Ground state of 27 particles with the Yukawa repulsion exp(−2r)/r in a 3D quartic trap

27 identical classical particles move in 3 dimensions, each with the energy U = ρ⁴/4 at distance ρ from the centre. Each of the 351 pairs adds v = exp(−2r)/r, with r the straight-line distance. Enclose the lowest energy E₀ over all configurations.

Bounds are rounded outwards (lower ones down, upper ones up). Gaps come from the printed bounds, and shares of the gap are rounded so that they add up.

The tangent in r² at r = 1.58 gives v ≥ 0.082703 − 0.022373r² (rounded outwards). As Σ_pairs r² ≤ 27 Σρ², each particle is left with U − 0.604071ρ² ≥ −0.36491, and E₀ ≥ 19.1.

The best of 600 numerical descents (point group Cs), with its particles grouped by ρ, and with distances and energies from the unrounded positions:
particles | ρ | nearest r | ΣU | Σv within
2 | 0.401 | 0.801 | 0.013 | 0.252
25 | 1.22 to 1.27 | 0.84 to 0.96 | 15.082 | 14.939
Pairs between rows add 3.621. The total, verified and rounded up, gives E₀ ≤ 33.91.

Let K(x, x′) = Σ_m K_m(ρ, ρ′) P_m(cos γ), with Legendre polynomials of the angle γ at the centre. If each K_m is a positive semidefinite form in a few functions of ρ, then Σ_ij K, with i = j included, is a sum of squares. Subtracting it and sharing the one-body terms among the pairs gives E₀ ≥ 351 min [v − 2K(x, x′) + W(x) + W(x′)] with W = [U − K(x, x)]/26. With functions adapted to the trial configuration above, a semidefinite program picks K at sampled positions, and the minimum is then bounded rigorously on small cells, and far out by the growth of U. Its dual, the relaxed optimum, is a pair distribution that no configuration need have. The table gives its (uncertified) particle count and mean ρ in zones cut midway between the rows above. Gaps are relative to 27a|v′(a)| = 15.4, with a = 0.858 the median nearest distance.
functions for m = 0, 1, … | relaxed optimum | lower bound | gap | seconds
3 1 1 1 | 1.14 at 0.48, 25.86 at 1.12 | 26.50 | 48% | 5.6
4 2 2 1 1 1 | 0.06 at 0.45, 26.94 at 1.16 | 31.64 | 15% | 4.8
5 3 3 2 2 1 1 1 | 1.1 at 0.1, 25.9 at 1.22 | 33.46 | 2.9% | 5.9
6 4 4 3 3 2 2 1 1 1 | 1.62 at 0.31, 25.38 at 1.24 | 33.72 | 1.2% | 6.6
7 5 4 4 4 3 3 2 2 1 1 1 1 | 1.58 at 0.29, 25.42 at 1.24 | 33.77 | 0.91% | 5.4

A harmonic costs nothing on a thin shell where its own sum vanishes. On the trial's largest row, the unrounded angles give Σ_ij P_m(cos γ) = 0.0004, 0.06, 0.07, 0.12, 0.33, 0.65, 1.15, 36.35, 120.89, 24.52, 8.61, 5.16 for m = 1 to 12. Of the best kernel's gap of 0.14 (with shares from unrounded values), 24% is the trial's Σ_ij K, led by m = 5 (7%), m = 6 (5%), m = 7 (3%) and m = 3 (3%). Passing from sampled positions to whole cells loses 8%, and the rest is pairs above the minimum.

The number n of particles with ρ < 0.8125 is 2 in the trial and 1.58 in the best kernel's relaxed optimum. Once n is fixed, pairs with two, one or no particles there can have separate minima. For n = 2 a new kernel gives 1 × 0.10351 + 50 × 0.09687 + 300 × 0.09608 ≥ 33.77. One more kernel is made for n = 0 to 1 together and one for n = 3 to 27 together (22 s in all), and each n takes the best bound from any kernel, the earlier ones included:
n | E, at least
0 | 34.00
1 | 33.78
2 | 33.77
3 | 33.87
4 | 34.00
5 to 27 | 34.13
Bounds above 33.91 rule out all but n = 1 to 3 for a ground state. In all, 33.77 ≤ E₀ ≤ 33.91, a gap of 0.91% against the tangent's 96%.